BHe⁶⁺ at a bond length of 1, 4fπ state: a lower bound for an excited state, by cutting at its nodes

An electron moves around two fixed nuclei on the z axis: A, of charge 5, at z = −0.5, and B, of charge 2, at z = 0.5. The boron nucleus is A, not B. The electron's distances are a from A and b from B. In atomic units, without the constant Coulomb energy between A and B,
  H = −∇²/2 + V, with V = −5/a − 2/b.
Use the prolate spheroidal coordinates λ = a + b and μ = a − b, and let p = λ² − μ², so that λ ≥ 1, −1 ≤ μ ≤ 1 and V = 6μ/p − 14λ/p. The eigenfunctions with angular momentum 1 about the axis can be taken to be (x + iy) times a function of λ times a function of μ. E is the energy of the one with no nodes in λ and two nodes in μ, named here by its united-atom limit. Numerically, E ≈ −1.56740 (computed). The task is to prove E ≥ −1.568 without a basis set.

With the factor x + iy taken out, 0.5p(H + 1.568) acts as the sum of
  L = −(λ² − 1)∂²/∂λ² − 4λ∂/∂λ + 0.784λ² − 7λ and
  M = −(1 − μ²)∂²/∂μ² + 4μ∂/∂μ + 3μ − 0.784μ².
Let F be L's eigenvalue with no nodes, and G be M's with two nodes. If −1.568 is replaced by a higher energy, F + G falls, because p > 0, and it vanishes at E. So the claim is that F + G ≥ 0. Numerically F ≈ −9.70517 and G ≈ 9.71033, so the two lower bounds can afford to lose 0.00516 between them.

To bound an eigenvalue with n nodes, cut the range at any n points. Vanishing there is n conditions, so by the min–max principle the eigenvalue is at least the lowest of the pieces' own lowest eigenvalues, for functions that vanish at the cuts. Nothing is lost if the cuts are at the true nodes. By Barta's inequality, a piece's lowest eigenvalue is at least the infimum of w = Lφ/φ, or Mφ/φ, for any smooth φ that is positive inside it. Take φ to be exp(−S) times a factor that vanishes at the cuts, with separate coefficients in S on each piece. Each round works on one variable, and first tries moving its cuts, if any are free to move. If there are none, or that wins back too little of the loss, it adds a term instead. The terms to try are drawn at random from a short list, with some constants sized from the computed mean of λ. They are judged by the total over the pieces, since moving the cuts can share out a gain. Optimized values are only computed. The losses come from the printed numbers, as does the final percentage, which is rounded up.

λ needs no cut.
On λ ≥ 1, with φ = exp(−αλ),
  w = −α²(λ² − 1) + (4α − 7)λ + 0.784λ².
The best choice is α ≈ 0.465, for which inf w ≈ −11.42.

First cut μ at the nodes of the united atom's spherical harmonic, μ = −0.45 and 0.45. With only μ in S, some piece has no bound (computed), so include μ² too.
On −1 ≤ μ ≤ −0.45, with φ = (−0.45 − μ) exp(−αμ − βμ²),
  w = 2β(1 − μ²) + (3 − 4α)μ − (8β + 0.784)μ² − 2α(1 − μ²)/(−0.45 − μ) − 4μ/(−0.45 − μ) − 4βμ(1 − μ²)/(−0.45 − μ) − (1 − μ²)(α + 2βμ)².
The best choice is α ≈ 1.19 and β ≈ 0.144, for which inf w ≈ 7.10.
On −0.45 ≤ μ ≤ 0.45, with φ = (0.45 + μ)(0.45 − μ) exp(−αμ − βμ²),
  w = 2β(1 − μ²) + (3 − 4α)μ − (8β + 0.784)μ² − (10μ² − 2)/((0.45 + μ)(0.45 − μ)) − 4αμ(1 − μ²)/((0.45 + μ)(0.45 − μ)) − 8βμ²(1 − μ²)/((0.45 + μ)(0.45 − μ)) − (1 − μ²)(α + 2βμ)².
The best choice is α ≈ 0.088 and β ≈ −0.118, for which inf w ≈ 9.59.
On 0.45 ≤ μ ≤ 1, with φ = (μ − 0.45) exp(−αμ − βμ²),
  w = 2β(1 − μ²) + (3 − 4α)μ − (8β + 0.784)μ² + 2α(1 − μ²)/(μ − 0.45) + 4μ/(μ − 0.45) + 4βμ(1 − μ²)/(μ − 0.45) − (1 − μ²)(α + 2βμ)².
The best choice is α ≈ −1.27 and β ≈ 0.334, for which inf w ≈ 11.90.

Round 1. The bounds lose 1.7 on F and 2.6 on G, so work on G. The lowest piece is −1 ≤ μ ≤ −0.45. A piece's level rises as it shrinks, so adjust the cuts numerically, towards equal bounds. Rounded, the new cuts are at μ = −0.543 and 0.3448, and inf w on the pieces is 9.670, 9.672 and 9.670.

Round 2. The bounds lose 1.7 on F and 0.040 on G, so work on F. The best S is about 0.46λ, for which w is −5.2, −8.6, −11.4, 4.0 and 129.5 at λ = 1.2, 2.3, 4.4, 9.7 and 20.2. Try another term in S:
  term | inf w
  ln(1 + λ) | −9.984
  1/(5 + λ) | −9.987
  λ³ | not tried, as it would send w to −∞ for large λ
  1/(1 + λ) | −9.975
  ln(λ) | −9.762
Keep ln(λ), so that S = αλ + β ln(λ).

Round 3. The bounds lose 0.057 on F and 0.040 on G, so work on F. The best S is about 0.8553λ − 1.741 ln(λ), for which w is −9.754, −9.677, −9.760, −8.706 and 1.607 at λ = 1.2, 2.3, 4.4, 9.7 and 20.2. Try another term in S:
  term | inf w
  λ³ | not tried, as it would send w to −∞ for large λ
  1/λ | −9.7095
  1/(1 + λ) | −9.7325
  λ² | not tried, as it would send w to −∞ for large λ
Keep 1/λ, so that S = αλ + β ln(λ) + γ/λ.

Round 4. The bounds lose 0.0043 on F and 0.040 on G, so work on G. An attempt to move the cuts gains little. The piece whose bound is furthest below its own computed level is 0.3448 ≤ μ ≤ 1, where the best S is about −0.7773μ + 0.22μ², for which w is 15.535, 9.894, 9.671, 9.714 and 9.701 at μ = 0.38, 0.52, 0.67, 0.82 and 0.95. Try another term in S:
  term | inf w on each piece
  1/(2 − μ) | 9.709, 9.676, 9.720
  ln(2 − μ) | 9.708, 9.675, 9.722
  1/(2 + μ) | 9.703, 9.674, 9.732
  μ⁶ | 9.703, 9.672, 9.717
  ln(1 + μ²) | 9.710, 9.672, 9.733
Keep ln(1 + μ²), which has the highest total, so that S = αμ + βμ² + γ ln(1 + μ²).

Round 5. The bounds lose 0.0043 on F and 0.038 on G, so work on G. The lowest piece is −0.543 ≤ μ ≤ 0.3448. A piece's level rises as it shrinks, so adjust the cuts numerically, towards equal bounds. Rounded, the new cuts are at μ = −0.54297 and 0.34345, and inf w on the pieces is 9.70863, 9.70881 and 9.70879.

Round 6. The bounds lose 0.0043 on F and 0.0017 on G, so work on F. The best S is about 0.880856λ − 1.898 ln(λ) − 0.227/λ, for which w is −9.5437, −9.7085, −9.7078, −9.6353 and −8.3972 at λ = 1.2, 2.3, 4.4, 9.7 and 20.2. Try another term in S:
  term | inf w
  1/(5 + λ) | −9.70596
  ln(1 + λ) | −9.70569
  ln(5 + λ) | −9.70755
Keep ln(1 + λ), so that S = αλ + β ln(λ) + γ/λ + δ ln(1 + λ).

The bounds are now about −9.70569 and 9.70863, whose sum is safely positive. So it is enough to prove F ≥ −9.707 and G ≥ 9.707. On each piece, try subsets of the terms, and keep the fewest that leave room for rounding. Round their coefficients one at a time, optimizing the rest again. With these rounded coefficients, each piece's inequality is one for a polynomial on an interval, and is proved by Bernstein subdivision:
  λ ≥ 1: φ = exp(−S) with S = 0.8847λ − 1.505 ln(λ) − 0.44 ln(1 + λ) gives w ≥ −9.707
  −1 ≤ μ ≤ −0.54297: φ = (−0.54297 − μ) exp(−S) with S = 2.449μ + 0.247μ² + 0.77 ln(1 + μ²) gives w ≥ 9.707
  −0.54297 ≤ μ ≤ 0.34345: φ = (0.54297 + μ)(0.34345 − μ) exp(−S) with S = 0.374μ − 0.036μ² gives w ≥ 9.707
  0.34345 ≤ μ ≤ 1: φ = (μ − 0.34345) exp(−S) with S = −1.188μ + 0.169μ² + 0.5 ln(1 + μ²) gives w ≥ 9.707
Hence F + G ≥ 0, and E ≥ −1.568, which is within 0.039% of the computed E.